A lower bound worked in full for LiSeH, (4e, 4o)

The model geometry is Cs, with these bond lengths in Å: Li–Se 2.27; Se–H 1.47. Angle: H–Se–Li 91°. H is the Coulomb Hamiltonian of 4 electrons in the 4 natural orbitals of a ¹A′ CASSCF/def2-SVP solution, with 17 inner orbitals (13 a′, 4 a″) kept full.

Orbitals (Cs labels; outer means beyond the valence shells):
1 (a″): Se 4pπ
2 (a′): Se 4p
3 (a″), 4 (a′): outer Se d

With E_pq = Σ_σ a†_pσ a_qσ, and leaving out the constant energy of the nuclei and inner orbitals, H = Σ h_pq E_pq + ½ Σ (pq|rs)(E_pq E_rs − δ_qr E_ps). The integrals below, rounded to whole millihartrees (mEh), define this finite model, whose lower bounds say nothing about the continuum. Those not related to them by permutation symmetry are zero.
h₁₁ = −1363, h₂₂ = −1423, h₃₃ = −784, h₄₄ = −791, h₁₃ = −102, h₂₄ = 99
(11|11) = 396, (22|22) = 413, (33|33) = 399, (44|44) = 415, (11|22) = 356, (11|33) = 377, (11|44) = 374, (22|33) = 387, (22|44) = 401, (33|44) = 383
(12|12) = 26, (13|13) = 66, (14|14) = 46, (23|23) = 66, (24|24) = 83, (34|34) = 13
(11|13) = 26, (11|24) = −15, (12|14) = 10, (12|23) = 21, (12|34) = −5, (13|22) = 49, (13|24) = −46, (13|33) = 41, (13|44) = 36, (14|23) = 25, (14|34) = 3, (22|24) = −60, (23|34) = −4, (24|33) = −35, (24|44) = −47

Enclose its lowest singlet energy E by a trial state and a certificate short enough to check.

Energy bounds are rounded outwards (lower ones down, upper ones up), and floors on eigenvalues and the certificate's constant are rounded down. Gaps come from the printed energies.

The determinant Φ with occupations |2200⟩ has E₀ = 2h₁₁ + 2h₂₂ + (11|11) + (22|22) + 4(11|22) − 2(12|12) = −3391. These orthogonal functions have its spin:
E₃₁E₄₂Φ, with squared norm 4 and coupling to Φ 4(13|24) − 2(14|23) = −234
E₄₂²Φ/2, with coupling to Φ (24|24) = 83, lies −2h₂₂ + 2h₄₄ − (22|22) + (44|44) − 4(11|22) + 4(11|44) + 2(12|12) − 2(14|14) = 1298 above it
E₃₂²Φ/2, with coupling to Φ (23|23) = 66
E₃₁²Φ/2, with coupling to Φ (13|13) = 66
E₄₁²Φ/2, with coupling to Φ (14|14) = 46
On Φ and these, H − E₀ has the lower triangle [0; −234, 5526; 83, −174, 1298; 66, −40, 13, 1268; 66, −174, 0, 26, 1205; 46, −40, 26, 0, 13, 1229]. The coefficients 1, 0.04, −0.06, −0.05, −0.05, −0.03 give E ≤ −3391 − 21.7092/1.0159 ≤ −3412.36. Full CI, which is numerically exact, gives E ≤ −3413.507, so the correlation energy E₀ − E is 22.507 mEh.

On 4 electrons, H is a sum over pairs of K = (h + h′)/3 + v, where h and h′ act on the pair's two electrons and v is their repulsion. A singlet has on average 3 singlet and 3 triplet pairs. Each costs at least K's lowest eigenvalue for its spin (the D condition). The normalized pair 11 has 2×(−1363)/3 + 396 = −512.7, and 12 has (−1363 − 1423)/3 + 356 ± 26. Here are K's blocks, as rounded lower triangles, each with a floor on its eigenvalues that was proved by exact elimination.
Singlet 11, 13, 22, 24, 33, 44: [−512.7; −11.3, −272.7; 26.0, 29.7, −535.7; 14.1, 20.0, −38.2, −254.0; 66.0, 9.9, 66.0, −5.7, −123.7; 46.0, 4.2, 83.0, −19.8, 13.0, −112.3] ≥ −569.8
Singlet 12, 14, 23, 34: [−546.7; 28.0, −298.0; 36.0, −51.0, −282.7; −21.0, 5.0, −6.0, −129.0] ≥ −557.3
Triplet 12, 14, 23, 34: [−598.7; 8.0, −390.0; 6.0, 41.0, −414.7; −71.0, −1.0, −2.0, −155.0] ≥ −610.2
Triplet 13, 24: [−404.7; −30.0, −420.0] ≥ −443.4
So E ≥ −3×569.8 − 3×610.2 = −3540.0, a gap of 562% of the correlation energy.

Holes give the Q condition. The full shell has the Fock elements F₁₁ = −1363 + 396 + 2×356 − 26 + 2×377 − 66 + 2×374 − 46 = 1109, F₂₂ = −1423 + 413 + 2×356 − 26 + 2×387 − 66 + 2×401 − 83 = 1103, F₃₃ = −784 + 399 + 2×377 − 66 + 2×387 − 66 + 2×383 − 13 = 1764, F₄₄ = −791 + 415 + 2×374 − 46 + 2×401 − 83 + 2×383 − 13 = 1798, F₁₃ = 111 and F₂₄ = −114, and the energy tr(h + F) = 1413. Its 4 holes have −F for h and the same repulsion, and form 3 singlet and 3 triplet pairs.
Singlet 11, 13, 22, 24, 33, 44: [−343.3; −15.6, −514.7; 26.0, 29.7, −322.3; 14.1, 20.0, −31.1, −483.0; 66.0, 5.7, 66.0, −5.7, −777.0; 46.0, 4.2, 83.0, −12.7, 13.0, −783.7] ≥ −803.9
Singlet 12, 14, 23, 34: [−355.3; 33.0, −549.0; 33.0, −51.0, −502.7; −21.0, 2.0, −1.0, −791.3] ≥ −792.5
Triplet 12, 14, 23, 34: [−407.3; 13.0, −641.0; 9.0, 41.0, −634.7; −71.0, −4.0, −7.0, −817.3] ≥ −829.5
Triplet 13, 24: [−646.7; −30.0, −649.0] ≥ −677.9
So E ≥ 1413 − 3×803.9 − 3×829.5 = −3487.2, a gap of 327%.

Subtracting squares first does better. Let γ_pq = ⟨E_pq⟩ and Γ_pq,rs = Σ_στ ⟨a†_pσ a†_qτ a_sτ a_rσ⟩ = Γ_qp,sr = Γ_rs,pq in a real state, so that ⟨H⟩ = Σ h_pq γ_pq + ½ Σ (pr|qs) Γ_pq,rs. ‖B‖² is ⟨B†B⟩ summed over any spin components, and P†_pq = a†_p↑a†_q↓ + a†_q↑a†_p↓ (one term if p = q).
s₁ = ‖P†₁₄ + 0.99P†₂₃ + 0.58P†₁₂‖² = 4.633 − 1.3364γ₁₁ − 1.3165γ₂₂ − 0.9801γ₃₃ − γ₄₄ − 1.1484γ₁₃ − 1.16γ₂₄ + 0.3364Γ₁₂,₁₂ + 0.3364Γ₁₂,₂₁ + Γ₁₄,₁₄ + Γ₁₄,₄₁ + 0.9801Γ₂₃,₂₃ + 0.9801Γ₂₃,₃₂ + 1.16Γ₁₂,₁₄ + 1.1484Γ₁₂,₂₃ + 1.1484Γ₁₂,₃₂ + 1.16Γ₁₂,₄₁ + 1.98Γ₁₄,₂₃ + 1.98Γ₁₄,₃₂
s₂ = ‖P†₂₄ − 0.86P†₁₃ − 0.64P†₂₂‖² = 3.8888 − 0.7396γ₁₁ − 1.4096γ₂₂ − 0.7396γ₃₃ − γ₄₄ + 1.28γ₂₄ + 0.7396Γ₁₃,₁₃ + 0.7396Γ₁₃,₃₁ + 0.2048Γ₂₂,₂₂ + Γ₂₄,₂₄ + Γ₂₄,₄₂ + 1.1008Γ₁₃,₂₂ − 1.72Γ₁₃,₂₄ − 1.72Γ₁₃,₄₂ − 1.28Γ₂₂,₂₄
s₃ = ‖E₂₄ − 0.86E₁₃ + 0.14E₄₂ − 0.12E₃₁‖² = 0.0144γ₁₁ + 0.0196γ₂₂ + 0.7396γ₃₃ + γ₄₄ + 0.754Γ₁₃,₃₁ + 1.0196Γ₂₄,₄₂ + 0.2064Γ₁₁,₃₃ − 0.4808Γ₁₂,₃₄ − 1.7536Γ₁₄,₃₂ + 0.28Γ₂₂,₄₄
s₄ = ‖P†₁₁ + 0.96P†₂₂ + 0.11P†₃₃ + 0.1P†₄₄‖² = 1.9437 − γ₁₁ − 0.9216γ₂₂ − 0.0121γ₃₃ − 0.01γ₄₄ + 0.5Γ₁₁,₁₁ + 0.4608Γ₂₂,₂₂ + 0.00605Γ₃₃,₃₃ + 0.005Γ₄₄,₄₄ + 0.96Γ₁₁,₂₂ + 0.11Γ₁₁,₃₃ + 0.1Γ₁₁,₄₄ + 0.1056Γ₂₂,₃₃ + 0.096Γ₂₂,₄₄ + 0.011Γ₃₃,₄₄
s₅ = ‖E₂₁ − 0.78E₁₂ + 0.17E₁₄ + 0.02E₃₂‖² = γ₁₁ + 0.6088γ₂₂ + 0.0289γ₄₄ − 0.2652γ₂₄ + 1.6084Γ₁₂,₂₁ + 0.0289Γ₁₄,₄₁ + 0.0004Γ₂₃,₃₂ − 1.56Γ₁₁,₂₂ + 0.34Γ₁₁,₂₄ − 0.0312Γ₁₂,₂₃ − 0.2652Γ₁₂,₄₁ + 0.0068Γ₁₂,₄₃ + 0.04Γ₁₃,₂₂
s₆ = ‖E₂₃ + 0.82E₁₄ + 0.1E₃₂ + 0.08E₄₁‖² = 0.0064γ₁₁ + 0.01γ₂₂ + γ₃₃ + 0.6724γ₄₄ + 0.6788Γ₁₄,₄₁ + 1.01Γ₂₃,₃₂ + 0.1312Γ₁₁,₄₄ + 0.324Γ₁₂,₄₃ + 1.656Γ₁₃,₄₂ + 0.2Γ₂₂,₃₃
s₇ = ‖P†₂₂ − 0.97P†₁₁ + 0.04P†₄₄ + 0.01P†₃₃‖² = 1.9426 − 0.9409γ₁₁ − γ₂₂ − 0.0001γ₃₃ − 0.0016γ₄₄ + 0.47045Γ₁₁,₁₁ + 0.5Γ₂₂,₂₂ + 0.00005Γ₃₃,₃₃ + 0.0008Γ₄₄,₄₄ − 0.97Γ₁₁,₂₂ − 0.0097Γ₁₁,₃₃ − 0.0388Γ₁₁,₄₄ + 0.01Γ₂₂,₃₃ + 0.04Γ₂₂,₄₄ + 0.0004Γ₃₃,₄₄
s₈ = ‖E₁₃ + 0.86E₂₄ − 0.02E₄₂ − 0.01E₃₁‖² = 0.0001γ₁₁ + 0.0004γ₂₂ + γ₃₃ + 0.7396γ₄₄ + 1.0001Γ₁₃,₃₁ + 0.74Γ₂₄,₄₂ − 0.02Γ₁₁,₃₃ − 0.0572Γ₁₂,₃₄ + 1.7204Γ₁₄,₃₂ − 0.0344Γ₂₂,₄₄
s₉ = ‖E₁₄ − 0.3E₂₁ − 0.16E₁₂ + 0.05E₃₂‖² = 0.09γ₁₁ + 0.0281γ₂₂ + γ₄₄ − 0.32γ₂₄ + 0.1156Γ₁₂,₂₁ + Γ₁₄,₄₁ + 0.0025Γ₂₃,₃₂ + 0.096Γ₁₁,₂₂ − 0.6Γ₁₁,₂₄ − 0.016Γ₁₂,₂₃ − 0.32Γ₁₂,₄₁ + 0.1Γ₁₂,₄₃ − 0.03Γ₁₃,₂₂
s₁₀ = ‖E₁₄ − 0.82E₂₃ − 0.01E₄₁‖² = 0.0001γ₁₁ + 0.6724γ₃₃ + γ₄₄ + 1.0001Γ₁₄,₄₁ + 0.6724Γ₂₃,₃₂ − 0.02Γ₁₁,₄₄ + 0.0164Γ₁₂,₄₃ − 1.64Γ₁₃,₄₂

In ⟨H⟩ − 38.9s₁ − 33.6s₂ − 174.7s₃ − 161s₄ − 77s₅ − 167s₆ − 11s₇ − 29s₈ − 12s₉ − 29.4s₁₀, these coefficients change:
constant: −4.633×38.9 − 3.8888×33.6 − 1.9437×161 − 1.9426×11 ≥ −645.2
γ₁₁: −1363 + 1.3364×38.9 + 0.7396×33.6 − 0.0144×174.7 + 161 − 77 − 0.0064×167 + 0.9409×11 − 0.0001×29 − 0.09×12 − 0.0001×29.4 ≈ −1196.48
γ₂₂: −1423 + 1.3165×38.9 + 1.4096×33.6 − 0.0196×174.7 + 0.9216×161 − 0.6088×77 − 0.01×167 + 11 − 0.0004×29 − 0.0281×12 ≈ −1217.37
γ₃₃: −784 + 0.9801×38.9 + 0.7396×33.6 − 0.7396×174.7 + 0.0121×161 − 167 + 0.0001×11 − 29 − 0.6724×29.4 ≈ −1064.05
γ₄₄: −791 + 38.9 + 33.6 − 174.7 + 0.01×161 − 0.0289×77 − 0.6724×167 + 0.0016×11 − 0.7396×29 − 12 − 29.4 ≈ −1068.94
γ₁₃: −204 + 1.1484×38.9 ≈ −159.33
γ₂₄: 198 + 1.16×38.9 − 1.28×33.6 + 0.2652×77 + 0.32×12 ≈ 224.38
Γ₁₁,₁₁: 198 − 0.5×161 − 0.47045×11 ≈ 112.33
Γ₁₂,₁₂: 356 − 0.3364×38.9 ≈ 342.91
Γ₁₂,₂₁: 26 − 0.3364×38.9 − 1.6084×77 − 0.1156×12 ≈ −112.32
Γ₁₃,₁₃: 377 − 0.7396×33.6 ≈ 352.15
Γ₁₃,₃₁: 66 − 0.7396×33.6 − 0.754×174.7 − 1.0001×29 ≈ −119.58
Γ₁₄,₁₄: 374 − 38.9 = 335.1
Γ₁₄,₄₁: 46 − 38.9 − 0.0289×77 − 0.6788×167 − 12 − 1.0001×29.4 ≈ −149.89
Γ₂₂,₂₂: 206.5 − 0.2048×33.6 − 0.4608×161 − 0.5×11 ≈ 119.93
Γ₂₃,₂₃: 387 − 0.9801×38.9 ≈ 348.87
Γ₂₃,₃₂: 66 − 0.9801×38.9 − 0.0004×77 − 1.01×167 − 0.0025×12 − 0.6724×29.4 ≈ −160.63
Γ₂₄,₂₄: 401 − 33.6 = 367.4
Γ₂₄,₄₂: 83 − 33.6 − 1.0196×174.7 − 0.74×29 ≈ −150.18
Γ₃₃,₃₃: 199.5 − 0.00605×161 − 0.00005×11 ≈ 198.53
Γ₄₄,₄₄: 207.5 − 0.005×161 − 0.0008×11 ≈ 206.69
Γ₁₁,₂₂: 26 − 0.96×161 + 1.56×77 + 0.97×11 − 0.096×12 ≈ 1.08
Γ₁₁,₂₄: 20 − 0.34×77 + 0.6×12 = 1.02
Γ₁₁,₃₃: 66 − 0.2064×174.7 − 0.11×161 + 0.0097×11 + 0.02×29 ≈ 12.92
Γ₁₁,₄₄: 46 − 0.1×161 − 0.1312×167 + 0.0388×11 + 0.02×29.4 ≈ 9
Γ₁₂,₁₄: −30 − 1.16×38.9 ≈ −75.12
Γ₁₂,₂₃: 42 − 1.1484×38.9 + 0.0312×77 + 0.016×12 ≈ −0.08
Γ₁₂,₃₂: 98 − 1.1484×38.9 ≈ 53.33
Γ₁₂,₃₄: −92 + 0.4808×174.7 + 0.0572×29 ≈ −6.35
Γ₁₂,₄₁: 20 − 1.16×38.9 + 0.2652×77 + 0.32×12 ≈ −0.86
Γ₁₂,₄₃: 50 − 0.0068×77 − 0.324×167 − 0.1×12 − 0.0164×29.4 ≈ −6.31
Γ₁₃,₂₂: 42 − 1.1008×33.6 − 0.04×77 + 0.03×12 ≈ 2.29
Γ₁₃,₂₄: −10 + 1.72×33.6 ≈ 47.79
Γ₁₃,₄₂: 50 + 1.72×33.6 − 1.656×167 + 1.64×29.4 ≈ −120.54
Γ₁₄,₂₃: −10 − 1.98×38.9 ≈ −87.02
Γ₁₄,₃₂: −92 − 1.98×38.9 + 1.7536×174.7 − 1.7204×29 ≈ 87.44
Γ₂₂,₂₄: −120 + 1.28×33.6 ≈ −76.99
Γ₂₂,₃₃: 66 − 0.1056×161 − 0.2×167 − 0.01×11 ≈ 15.49
Γ₂₂,₄₄: 83 − 0.28×174.7 − 0.096×161 − 0.04×11 + 0.0344×29 ≈ 19.19
Γ₃₃,₄₄: 13 − 0.011×161 − 0.0004×11 ≈ 11.22
Sharing each, unrounded, among its equal moments gives new integrals, and a new K.
Singlet 11, 13, 22, 24, 33, 44: [−573.01; −0.78, −520.94; 1.08, 1.62, −571.72; 0.72, −36.38, −1.56, −544.89; 12.92, 20.43, 15.49, −5.66, −312.32; 9.00, 4.24, 19.19, −13.58, 11.22, −299.25] ≥ −574.19
Singlet 12, 14, 23, 34: [−574.02; −0.60, −569.93; 0.07, 0.21, −572.22; −6.33, 12.45, −1.60, −315.00] ≥ −574.21
Triplet 12, 14, 23, 34: [−349.38; 0.27, −270.15; −0.15, −87.23, −250.97; −0.02, 6.45, −6.40, −341.00] ≥ −349.40
Triplet 13, 24: [−281.78; 84.17, −244.52] ≥ −349.36
So E ≥ −645.2 − 3×574.21 − 3×349.40 = −3416.03, a gap of 11%, and with the short trial state −3416.03 ≤ E ≤ −3412.36.

What each square buys, with the weights optimized afresh each time:
square | E ≥ with those up to it | E ≥ with all but it
s₁ | −3517.1 | −3434.4
s₂ | −3502.9 | −3434.4
s₃ | −3485.4 | −3468.9
s₄ | −3474.1 | −3476.1
s₅ | −3454.6 | −3457.4
s₆ | −3430.4 | −3449.7
s₇ | −3422.8 | −3430.4
s₈ | −3420.0 | −3418.0
s₉ | −3417.5 | −3417.8
s₁₀ | −3415.5 | −3417.5

A semidefinite program over all squares of aa, a†a† and a†a (DQG) certifies −3413.885 (a gap of 1.7%, in 0.07 s). Adding T1 and T2′, the sums of two squares of cubic operators whose three-electron terms cancel, gives −3413.511 (a gap of 0.018%, in 0.1 s).